Handy–Bessis bounds for the well x⁶ − 2x³ + x² + 10x

A particle on the whole line has H = p² + V, with V = x⁶ − 2x³ + x² + 10x and ħ = 2m = 1. Bound the lowest level, E₀.

Bounds, including derived ones, are rounded outwards (lower ones down, upper ones up). Widths come from the printed numbers.

The lowest state has no node, so μₜ = ∫xᵗψ dx are the moments of a positive measure. For a test function h, (H − E)h = R with
  R = −h″ + (x⁶ − 2x³ + x² + 10x − E)h.
At E = E₀, ∫Rψ dx = 0. Taking h = xᵗ gives
  μₜ₊₆ − 2μₜ₊₃ + μₜ₊₂ + 10μₜ₊₁ − Eμₜ − t(t − 1)μₜ₋₂ = 0
With μ₀ = 1, in terms of E, μ₁, μ₂, μ₃, μ₄ and μ₅,
  μ₆ = E − 10μ₁ − μ₂ + 2μ₃
  μ₇ = Eμ₁ − 10μ₂ − μ₃ + 2μ₄
  μ₈ = 2 + Eμ₂ − 10μ₃ − μ₄ + 2μ₅
  μ₉ = 2E − 14μ₁ − 2μ₂ + 4μ₃ + Eμ₃ − 10μ₄ − μ₅

Their Hankel matrix must be positive. For instance,
  μ₄μ₆ − μ₅² = Eμ₄ − 10μ₁μ₄ − μ₂μ₄ + 2μ₃μ₄ − μ₅² ≥ 0
Where that fails, some h has R > 0, which the integral above forbids at E₀. At E = −5,
  h = x⁴ + 3x³ − 3x + 3
  h″ = 12x² + 18x
  R = x¹⁰ + 3x⁹ − 5x⁷ − 2x⁶ + 13x⁵ + 41x⁴ + 6x³ − 39x² − 3x + 15
R is positive, with minimum 1.5 at x ≈ −0.909. As h > 0 too, the local energy E + R/h exceeds E, and E₀ > −5 (Barta).
At E = −1.8,
  h = x⁸ − 8x⁶ + 2x⁵ + 22x⁴ − 11x³ − 13.4x² + 22.8x − 7.8
  h″ = 56x⁶ − 240x⁴ + 40x³ + 264x² − 66x − 26.8
  R = x¹⁴ − 8x¹² + 23x¹⁰ + 15x⁹ − 23.6x⁸ − 99.2x⁷ − 14.2x⁶ + 239.4x⁵ + 110.6x⁴ − 155.4x³ − 67.92x² + 29.04x + 12.76
R is positive, with minimum 0.19 at x ≈ −1.23. Here h changes sign at x ≈ −1.67 and 0.483. Kept only where h < 0, so that hR < 0, the test function is a trial state of energy below E, so E₀ < −1.8.
The table has the best bounds found as more moments are used, each with an exactly checked h. Diagonalization guides the search for E. The interval's width is relative to the first excitation energy, E₁ − E₀ ≈ 6.77.

moments up to | matrix size | E₀ | width | seconds
x⁶ | 4 | ≥ −6.3 | — | 0.01
x⁸ | 5 | ≥ −6.3 | — | 0.01
x¹⁰ | 6 | ≥ −4.0 | — | 0.02
x¹² | 7 | [−3.4, 0.8] | 0.62 | 0.02
x¹⁴ | 8 | [−3.1, −1.93] | 0.17 | 0.03
x¹⁶ | 9 | [−2.47, −1.95] | 0.077 | 0.03
x²⁰ | 11 | [−2.383, −2.320] | 0.0093 | 0.05
x²⁴ | 13 | [−2.3433, −2.3344] | 0.0013 | 0.07
x²⁸ | 15 | [−2.33905, −2.3378] | 1.8×10⁻⁴ | 0.1
x³² | 17 | [−2.33884, −2.338677] | 2.4×10⁻⁵ | 0.1
x⁴⁰ | 21 | [−2.3387238, −2.3387211] | 4.0×10⁻⁷ | 0.3

Any positive factor may multiply both the measure and the test function, which changes the recursion. With moments up to x¹⁶, and factors scaled to the diagonalized state's size:

factor | E₀ | width
exp(−0.16x²) | [−2.48, −2.11] | 0.055
exp(−0.4x²) | [−2.49, −2.26] | 0.034
exp(−x²) | [−2.388, −2.26] | 0.019
exp(−0.07x⁴) | [−2.371, −2.23] | 0.021
exp(−0.2x⁴) | [−2.356, −2.306] | 0.0074
exp(−0.5x⁴) | ≤ −2.23 | —

With the factor exp(−0.2x⁴),
  R = −h″ + 1.6x³h′ + (0.36x⁶ − 2x³ + 3.4x² + 10x − E)h
  0.36μₜ₊₆ − 2μₜ₊₃ + 0.2(8t + 17)μₜ₊₂ + 10μₜ₊₁ − Eμₜ − t(t − 1)μₜ₋₂ = 0
At E = −2.5,
  h = x⁸ + 10x⁷ + 30x⁶ − 30x⁵ − 110x⁴ + 110x³ + 130x² − 214x + 110.4
  h′ = 8x⁷ + 70x⁶ + 180x⁵ − 150x⁴ − 440x³ + 330x² + 260x − 214
  h″ = 56x⁶ + 420x⁵ + 900x⁴ − 600x³ − 1320x² + 660x + 260
  R = 0.36x¹⁴ + 3.6x¹³ + 10.8x¹² − 12.8x¹¹ − 43.4x¹⁰ + 135.6x⁹ + 599.3x⁸ + 125.96x⁷ − 1539.256x⁶ − 953x⁵ + 1211x⁴ + 884.2x³ − 119.64x² − 91x + 16
R is positive, with minimum 0.72 at x ≈ −0.590. Also h > 0, so E₀ > −2.5.
At E = −2.25,
  h = x⁸ − 7x⁶ + 3x⁵ + 22x⁴ − 17x³ − 21x² + 40x − 18.1
  h′ = 8x⁷ − 42x⁵ + 15x⁴ + 88x³ − 51x² − 42x + 40
  h″ = 56x⁶ − 210x⁴ + 60x³ + 264x² − 102x − 42
  R = 0.36x¹⁴ − 2.52x¹² − 0.92x¹¹ + 24.12x¹⁰ + 17.88x⁹ − 102.31x⁸ − 65.4x⁷ + 201.334x⁶ + 129.35x⁵ − 129.1x⁴ − 72.05x³ + 27.21x² + 11x + 1.275
R is positive, with minimum 0.19 at x ≈ −0.928. Here h changes sign at x ≈ −1.90 and 0.794, so E₀ < −2.25.

moments up to | E₀ with this factor | width | seconds
x⁶ | ≥ −4.8 | — | 0.02
x⁸ | [−4.5, 8.7] | 1.9 | 0.04
x¹⁰ | [−3.1, −0.8] | 0.34 | 0.03
x¹² | [−2.58, −1.91] | 0.099 | 0.02
x¹⁴ | [−2.44, −2.27] | 0.025 | 0.03
x¹⁶ | [−2.356, −2.306] | 0.0074 | 0.04
x²⁰ | [−2.3399, −2.3358] | 6.1×10⁻⁴ | 0.07
x²⁴ | [−2.33881, −2.33848] | 4.9×10⁻⁵ | 0.08
x²⁸ | [−2.338730, −2.338703] | 4.0×10⁻⁶ | 0.1
x³² | [−2.33872353, −2.3387215] | 3.0×10⁻⁷ | 0.2
x⁴⁰ | [−2.33872309, −2.33872307] | 3.0×10⁻⁹ | 0.3

E₀ is concave in the coefficient of x in V, with slope ⟨x⟩. The same method gives E₀ ≥ −1.9899443 at 9.5 and E₀ ≥ −2.6976446 at 10.5. The chords to E₀ ≤ −2.33872307 at 10 put ⟨x⟩ in [−0.718, −0.697], and diagonalization gives −0.708.

Perturbation theory about the oscillator 4x², whose lowest state is exp(−x²), multiplies that state by 1 + h₁ + h₂ + …, with
  h₁ = (−864x + 99x² + 64x³ − 30x⁴ − 16x⁶)/384
  h₂ = (−2943360x + 23932125x² − 3958080x³ − 3284505x⁴ + 2483712x⁵ + 90020x⁶ + 741120x⁷ + 16380x⁸ − 71680x⁹ + 49728x¹⁰ + 8960x¹²)/10321920
Its partial sums, of the terms as rounded, compare with the best bounds on E₀ as follows.

order | energy term | sum | (sum − nearer bound)/(E₁ − E₀)
0 and 1 | 95/64 ≈ 1.484 | 1.484 | 0.56
2 | ≈ −4.637 | −3.153 | −0.12
3 | ≈ −0.385 | −3.538 | −0.18
4 | ≈ −0.773 | −4.311 | −0.29
5 | ≈ 19.179 | 14.868 | 2.5
6 | ≈ −205.557 | −190.689 | −28

Let E* be the lowest level for V = x⁶ − 2x³ + 0.5x² + 10x. With test functions exp(−0.2x⁴) h,
  R = −h″ + 1.6x³h′ + (0.36x⁶ − 2x³ + 2.9x² + 10x − E)h
  0.36μₜ₊₆ − 2μₜ₊₃ + 0.1(16t + 29)μₜ₊₂ + 10μₜ₊₁ − Eμₜ − t(t − 1)μₜ₋₂ = 0
  μ₆ = (50E − 500μ₁ − 145μ₂ + 100μ₃)/18
  μ₇ = (50Eμ₁ − 500μ₂ − 225μ₃ + 100μ₄)/18
  μ₈ = (100 + 50Eμ₂ − 500μ₃ − 305μ₄ + 100μ₅)/18
At E = −3,
  h = x⁶ − 4x⁴ + 5x³ + 7x² − 11.4x + 6
  h′ = 6x⁵ − 16x³ + 15x² + 14x − 11.4
  h″ = 30x⁴ − 48x² + 30x + 14
  R = 0.36x¹² − 1.44x¹⁰ − 0.2x⁹ + 15.02x⁸ + 13.896x⁷ − 42.04x⁶ − 15.5x⁵ + 73.5x⁴ + 21.7x³ − 27.6x² − 4.2x + 4
R is positive, with minimum 0.52 at x ≈ −0.596. Also h > 0, so E* > −3.
At E = −1,
  h = x⁴ − 2x³ − x² + 7x − 1.6
  h′ = 4x³ − 6x² − 2x + 7
  h″ = 12x² − 12x − 2
  R = 0.36x¹⁰ − 0.72x⁹ − 0.36x⁸ + 0.52x⁷ + 12.724x⁶ − 3.4x⁵ − 39.1x⁴ + 22.7x³ + 52.36x² + 3x + 0.4
R is positive, with minimum 0.36 at x ≈ −0.0292. Here h changes sign at x ≈ −1.63 and 0.240, so E* < −1.
Moments up to x⁴⁰ put E* in [−2.66821608, −2.66821606], and E* − E₀ in [−0.32949301, −0.32949297].